Branching on symmetry in a 2-RDM bound: 8 electrons in 6 orbitals of nitryl chloride with its N–O4 bond stretched to 1.30 Å

Nitryl chloride (ClNO₂, SMILES Cl[N+](=O)[O-], with its heavy atoms numbered from the left), with its N–O4 bond stretched from 1.16 to 1.30 Å. It lies in the xy plane. Bond lengths in Å: N–O3 1.16. We keep 8 electrons in 6 delocalized RHF/6-31G* orbitals, named by their main parts, and freeze the other 32. Filled in the mean field: 1 = s(O4) + σ(N–O4), 2 = s(O4) − σ(N–O4), 3 = πz(N–O3), 4 = p(O4). Empty: 5 = πz*(O3–N–O4), 6 = σ*(N–O4).

H = Σ h_pq E_pq + ½ Σ (pq|rs)(E_pq E_rs − δ_qr E_ps), where E_pq = a_p†a_q + b_p†b_q, and a and b annihilate up and down electrons. Our bounds are for this finite model, defined by these rounded integrals, with h_pq = h_qp, (pq|rs) = (qp|rs) = (rs|pq) and all others zero. Repulsion integrals under 3 were replaced by their mean field. All energies are in millihartree.
h11 = −5321, h22 = −4492, h33 = −3158, h44 = −4319, h55 = −3385, h66 = −3954, h12 = 44, h14 = 24, h16 = 404, h24 = −17, h26 = −79, h35 = 425, h46 = 12
(11|11) = 774, (11|22) = 646, (11|33) = 341, (11|44) = 678, (11|55) = 480, (11|66) = 733, (22|22) = 697, (22|33) = 307, (22|44) = 637, (22|55) = 440, (22|66) = 640, (33|33) = 624, (33|44) = 275, (33|55) = 523, (33|66) = 381, (44|44) = 745, (44|55) = 400, (44|66) = 629, (55|55) = 549, (55|66) = 512, (66|66) = 750
(12|12) = 140, (13|13) = 6, (14|14) = 111, (15|15) = 28, (16|16) = 136, (23|23) = 9, (24|24) = 59, (25|25) = 36, (26|26) = 129, (35|35) = 152, (36|36) = 9, (45|45) = 8, (46|46) = 34, (56|56) = 30
(11|12) = −48, (11|16) = −104, (11|24) = 4, (11|26) = −10, (11|35) = −104, (22|12) = 52, (22|16) = −25, (22|24) = 5, (22|26) = 63, (22|35) = −91, (33|12) = −74, (33|14) = −12, (33|16) = 42, (33|26) = −79, (33|35) = 74, (33|46) = −6, (44|12) = 74, (44|16) = −126, (44|24) = 5, (44|26) = 71, (44|35) = −68, (55|12) = −68, (55|14) = −3, (55|16) = 26, (55|26) = −75, (55|35) = −36, (55|46) = −4, (66|12) = −60, (66|16) = −70, (66|24) = 4, (66|26) = −23, (66|35) = −110, (66|46) = −3
(12|16) = −38, (12|26) = 113, (12|35) = 31, (13|15) = −10, (13|23) = −6, (13|25) = 8, (13|36) = 6, (13|56) = −10, (14|24) = 52, (14|35) = −6, (14|46) = −39, (15|23) = 5, (15|36) = −8, (15|56) = 8, (16|26) = −62, (16|35) = −18, (23|25) = −15, (23|36) = −8, (23|56) = 13, (24|46) = −6, (25|36) = 12, (25|56) = −21, (26|35) = 33, (36|56) = −14

We want a narrow window on the energy E of the lowest singlet. Does symmetry help more than further positivity conditions? The variational 2-RDM (two-electron reduced density matrix) lower bound, or bootstrap, is a semidefinite program. Its unknowns are the one- and two-body moments (expectation values), and it minimizes ⟨H⟩ under conditions that the true state meets. The moments that it finds, the minimizer, need not be those of any state. They can be taken real, and averaged over spin rotations and the changes of orbitals' signs that leave H unchanged. We start with the sum rules ⟨N⟩ = 8, ⟨E_pq N⟩ = 8⟨E_pq⟩ and ⟨S²⟩ = 0, and with ⟨O†O⟩ ≥ 0 for every O that removes two electrons (the P condition), adds two (Q) or moves one (G). Our plan from the start is to branch on a symmetry. In the first step we compare that with some cheap conditions, and then we set a target for the gap. At each later step we try further conditions, going on to larger ones, up to a limit, if none gains much. We shortlist them by their results, and from that list keep the cheapest that meets the target, or else the cheapest that gains at least nine tenths as much as the best.

For orbital 1, say, α1 = a1†a1, β1 = b1†b1, α1′ = 1 − α1, n1 = E11, m1 = 2 − n1, S1 is its spin, and z1, s1 and d1 project on zero, single and double occupation. A configuration lists the number of electrons in each orbital. The upper bound comes from a trial state, here the lowest singlet eigenvector, at −20901.492. Its main configurations, with their weights rounded down, are 222200 96.2%, 220220 2.5%, 202202 0.47%, 022202 0.18%, 112202 0.17%, 221210 0.14%. Numbers are computed in floating point unless they are called proved. Proved bounds are rounded outwards. Unproved energies and gains can be off by 1 in their last digit, as we round them so that they add up. Working uses the printed numbers, an expectation value given without working uses the unrounded moments, and a 0 may be a small number rounded.

Step 1. P, Q and G give −20903.749, which leaves a gap of 2.257. We show a few of the moments, rounded, in units of 10⁻⁴. We mostly pick ones that differ a lot from the trial state's, or that a test below depends on.
moment | meaning | trial state | minimizer
d6 | σ*(N–O4) doubly occupied | 91 | 101
n5 | electrons in πz*(O3–N–O4) | 550 | 594
m1n5 | holes in orbital 1 times electrons in πz*(O3–N–O4) | 9 | 53
m3n6 | holes in πz(N–O3) times electrons in σ*(N–O4) | 27 | 98
n5n6 | electrons in πz*(O3–N–O4) times electrons in σ*(N–O4) | 27 | 131
E53² | a pair from πz(N–O3) to πz*(O3–N–O4) | −3136 | −3202
E62² | a pair from orbital 2 to σ*(N–O4) | −1391 | −1465
Against the trial state, the minimizer changes the terms of H that move no electrons by +3.43. Among the others, it saves most on moving a pair from πz(N–O3) to πz*(O3–N–O4) (−1.00), then a pair from orbital 2 to σ*(N–O4) (−0.96), then two electrons from orbital 2 and πz(N–O3) to πz*(O3–N–O4) and σ*(N–O4) (−0.92).
With K = n5 + n6 electrons excited, ⟨K(K − 1)⟩/⟨K⟩ would be 1 for double excitations alone. It is 1.01 in the trial state and 1.26 in the minimizer, whose excitations come in larger bunches.

To find the numbered tests, we scan thousands of simple inequalities at the minimizer, and pick a few that it breaks, favouring short ones with a large estimated gain.

(1) W = 2 S5·S6 + S2·S6 vanishes unless σ*(N–O4) has an unpaired electron. If only orbital 5 has one too, W ≥ −3/2, and if only 2 has, W ≥ −¾. If both have, W is ¾ in the quartet and −¾ ± ½√3 in the doublets. So, rounding down, W ≥ −(13/8) s6.
⟨(13/8) s6 + 2 S5·S6 + S2·S6⟩ = (13/8)(9) + 2(−9) + (−4) ≈ −7.4, which is impossible. The trial state gives 1.7. Mixing in 7.4/9.1 ≈ 81% of the trial state would repair it, so alone it can close at most that much of the gap.

Erdahl's T1 condition is ⟨O†O + OO†⟩ ≥ 0 for any sum O of products of three annihilators. The three-body terms cancel. T2 is like T1, but for products of a creator followed by two annihilators. Three sets in braces give the orbitals for each of O's three factors. Doublet or quartet limits O to that spin.
A condition's cost is its number of Lagrange multipliers: one for an equation or inequality, and r(r + 1)/2 for each spin block with r rows, which makes 2034 for P, Q and G. Its least eigenvalue is that of its matrix at the current minimizer, in the moments' units, with a row for each distinct product of operators. Its gain is the rise in the bound when we add it and solve again.
To search for good orbitals for a type of condition, we estimate the gains of many choices, solve with up to three of the most promising, and list the best. Other candidates may just take the orbitals of a numbered test. In all we solve with 10 conditions, and list 5.
condition | cost | least eigenvalue | gain
(1) alone | 1 | – | 0.022
T2 on {6}†{2,6}{3,5} | 46 | −8.5 | 0.164
T1 on {5,6}{1,2,3}{1,2,3} | 192 | −13 | 0.346
quartet T2 on {3,5,6}†{5,6}{1,2,3,6} | 231 | −18 | 1.055
doublet T2 on {1,2,6}†{3,5}{5,6} | 231 | −21 | 0.403

Now consider symmetry. Every term of H changes the number of electrons in {3,5} by an even amount, so an eigenstate can be taken to have a definite parity there, which is that of the number of singly occupied orbitals.
{3,5} is even in the trial state, which requires s3 − s5 = 0. The minimizer has ⟨s3 − s5⟩ = 31 − 40 = −9, which shows that it mixes in the other parity.

We can ask that a few orbitals have a positive reduced density matrix, with only the electron numbers and spins that the other orbitals can complete. Its higher moments are new unknowns, shared with any other condition on those orbitals.
We can add the density matrix of such a set with both parities, or branch: solve once with only its even states and once with only its odd ones, and take the lower of the two bounds.
orbitals | both parities | even | odd | gain
{3,5} | −20903.749 | −20903.478 | −20682.426 | 0.271
As planned, we branch on {3,5}, which gains less than the best of the conditions above, even though we put a low cap on their cost. Adding all of T1 instead would gain 1.248 at a cost of 2695. The odd branch is already above the trial state, so only the even one needs more work, and its gap is 1.986. We set a target of 0.7. From now on, a density matrix keeps only the states that can occur in that branch.

Step 2. The unit is now 10⁻⁵.
moment | meaning | trial state | minimizer
d6 | σ*(N–O4) doubly occupied | 908 | 1055
z2 | orbital 2 empty | 541 | 621
m3n6 | holes in πz(N–O3) times electrons in σ*(N–O4) | 270 | 1291
n5n6 | electrons in πz*(O3–N–O4) times electrons in σ*(N–O4) | 271 | 1341
E53² | a pair from πz(N–O3) to πz*(O3–N–O4) | −31364 | −32072
⟨K(K − 1)⟩/⟨K⟩ is 1.31, against 1.01 in the trial state.

(2) The spin of πz(N–O3) can couple to σ*(N–O4) only while that holds one electron, and S3·S6 is −¾ in a singlet and ¼ in a triplet. So S3·S6 ≤ ¼ s6.
⟨¼ s6 − S3·S6⟩ = ¼(47) − 33 = −21.25, which is impossible. The trial state gives 13.5.

(3) This tests the amplitude for moving two electrons from orbital 2 and πz*(O3–N–O4) to πz(N–O3) and σ*(N–O4) with the T2 operators u = b2†a2a6, v = b1†a1a6 and w = b3†a2a5, writing (u,v) for ⟨u†v + vu†⟩.
(u,u) = ⟨α2β2′α6 + α2′β2α6′⟩ = ⟨½ m2 − z2 + ⅔ S2·S6⟩ = ½(1480) − 621 + ⅔(−30) = 99
(v,v) = ⟨α1β1′α6 + α1′β1α6′⟩ = ⟨½ m1 − z1 + ⅔ S1·S6⟩ = ½(642) − 220 + ⅔(−4) ≈ 98
(w,w) = ⟨α2β3′α5 + α2′β3α5′⟩ = ⟨½ m2 − ¼ m2m3 − ¼ m2n5 + ¼ m3n5 + ⅓ S2·S3 + ⅓ S2·S5 + ⅓ S3·S5⟩ = ½(1480) − ¼(768) − ¼(911) + ¼(11046) + ⅓(−35) + ⅓(35) + ⅓(−150) ≈ 3032
(u,v) = ⟨−a1†b2†b1a2⟩ = ⟨⅔ S1·S2⟩ = ⅔(−149) ≈ −99
(u,w) = ⟨−a6†b3†b2a5⟩ = ⟨−⅓ E32E65 − ⅙ E62E35⟩ = −⅓(−2321) − ⅙(1473) ≈ 528
(v,w) = 0
For O = 8u + 6v − w, (O,O) = 64(99) + 36(98) + 3032 + 96(−99) − 16(528) − 12(0) = −5056, which is impossible. The trial state gives 885. So alone it can close at most 5056/5941 ≈ 85% of the gap.

Braces limit O to some orbitals. A density matrix has a row for each allowed state. Higher moments are chosen to make the least eigenvalue as large as possible, even where kept conditions share them.
We solve with 19 conditions, and list 10.
condition | cost | least eigenvalue | gain
(3) alone | 1 | – | 0.483
(3) with any coefficients | 6 | −55 | 0.512
density matrix of {3,6} | 15 | −10 | 0.012
(2) for every choice of orbitals | 30 | – | 0.012
density matrix of {3,5,6} | 33 | −59 | 0.409
T1 on {2,3,5} | 37 | −32 | 0.041
T1 on {3}{3,5}{1,2,6} | 51 | −213 | 0.517
T2 on {3,5}†{3}{1,2,6} | 99 | −314 | 0.713
quartet T2 on {1,2,3}†{2,5,6}{3,5,6} | 171 | −187 | 0.785
quartet T2 on {3,5,6}†{5,6}{1,2,3,6} | 231 | −250 | 1.110
We keep quartet T2 on {3,5,6}†{5,6}{1,2,3,6}, and the gap falls to 0.876.

Step 3.
moment | meaning | trial state | minimizer
z1 | orbital 1 empty | 195 | 214
z2 | orbital 2 empty | 541 | 569
n5n6 | electrons in πz*(O3–N–O4) times electrons in σ*(N–O4) | 271 | 628
S4·S5 | spin correlation of p(O4) and πz*(O3–N–O4) | 0 | −60
E62E53 | electrons from orbital 2 to σ*(N–O4) and from πz(N–O3) to πz*(O3–N–O4) | −5307 | −6570

(4) An odd number of electrons in πz(N–O3) leaves a net spin. With Y = m3 − 1 and T = 2 S1 + 2 S2 + S3, Y + 2Tz is odd, so its square is at least 1, and averaging over rotations gives 3Y² + 4T² ≥ 3.
⟨Y²⟩ = ⟨1 − m3 + 2 z3⟩ = 100000 − 5505 + 2(2565) = 99625
⟨T²⟩ = ⟨3 s1 + 3 s2 + ¾ s3 + 8 S1·S2 + 4 S1·S3 + 4 S2·S3⟩ = 3(195) + 3(286) + ¾(375) + 8(−131) + 4(−13) + 4(−101) ≈ 220
⟨3Y² + 4T² − 3⟩ = 3(99625) + 4(220) − 300000 = −245, which is impossible. The trial state gives 267. So alone it can close at most 245/512 ≈ 48% of the gap.

We solve with 25 conditions, and list 12.
condition | cost | least eigenvalue | gain
(4) alone | 1 | – | 0.010
density matrix of {1,2} | 15 | −0.46 | 0.001
quartet T2 on {1,2,3} | 45 | −23 | 0.036
quartet T2 on {1,2,6} | 45 | −16 | 0.070
T2 on {1,2}†{3}{1,2} | 46 | −15 | 0.023
(4) for every choice of orbitals | 60 | – | 0.010
T1 on {2,6}{3,5}{1,2,6} | 157 | −37 | 0.033
quartet T2 on {1,2,3}†{2,5,6}{3,5,6} | 171 | −20 | 0.018
T1 on {1,2,4,6} | 220 | −21 | 0.032
T2 on {1,2}†{3,5}{1,2,6} | 378 | −72 | 0.261
quartet T2 on {1,2,3}†{1,3,5,6}{2,3,5,6} | 465 | −59 | 0.439
T1 on {3,5,6}{1,3,5,6}{2,3,5,6} | 583 | −35 | 0.038
The last addition has cut the gain of quartet T2 on {1,2,3}†{2,5,6}{3,5,6} from 0.785 to 0.018. We keep T2 on {1,2}†{3,5}{1,2,6}, and the gap falls to 0.615.

T2′ extends T2 by letting each of its two squares add its own single annihilators, on any of the same orbitals, to O.
That meets the target. Without branching, the same additions and the density matrix of {3,5} with both parities would leave 1.028. For comparison, the even branch would leave 0.780 with all of T1 at a cost of 2695, or 0.010 with all of T2′ at a cost of 30201.

For the conditions that we kept, the Lagrange multipliers write H as a constant plus terms with nonnegative expectation values (a sum-of-squares certificate, too long to print). Rounding them and the trial state, checking in exact arithmetic and rounding the result outwards proves that the odd branch is at least −20682.427, and that −20902.108 ≤ E ≤ −20901.492.
Evaluating the certificate in the trial state shows where the remaining gap is, rounded so as to add up: 0.021 in P, 0.153 in Q, 0.247 in G, 0.007 in the density matrix of {3,5}, 0.080 in quartet T2 on {3,5,6}†{5,6}{1,2,3,6} and 0.107 in T2 on {1,2}†{3,5}{1,2,6}.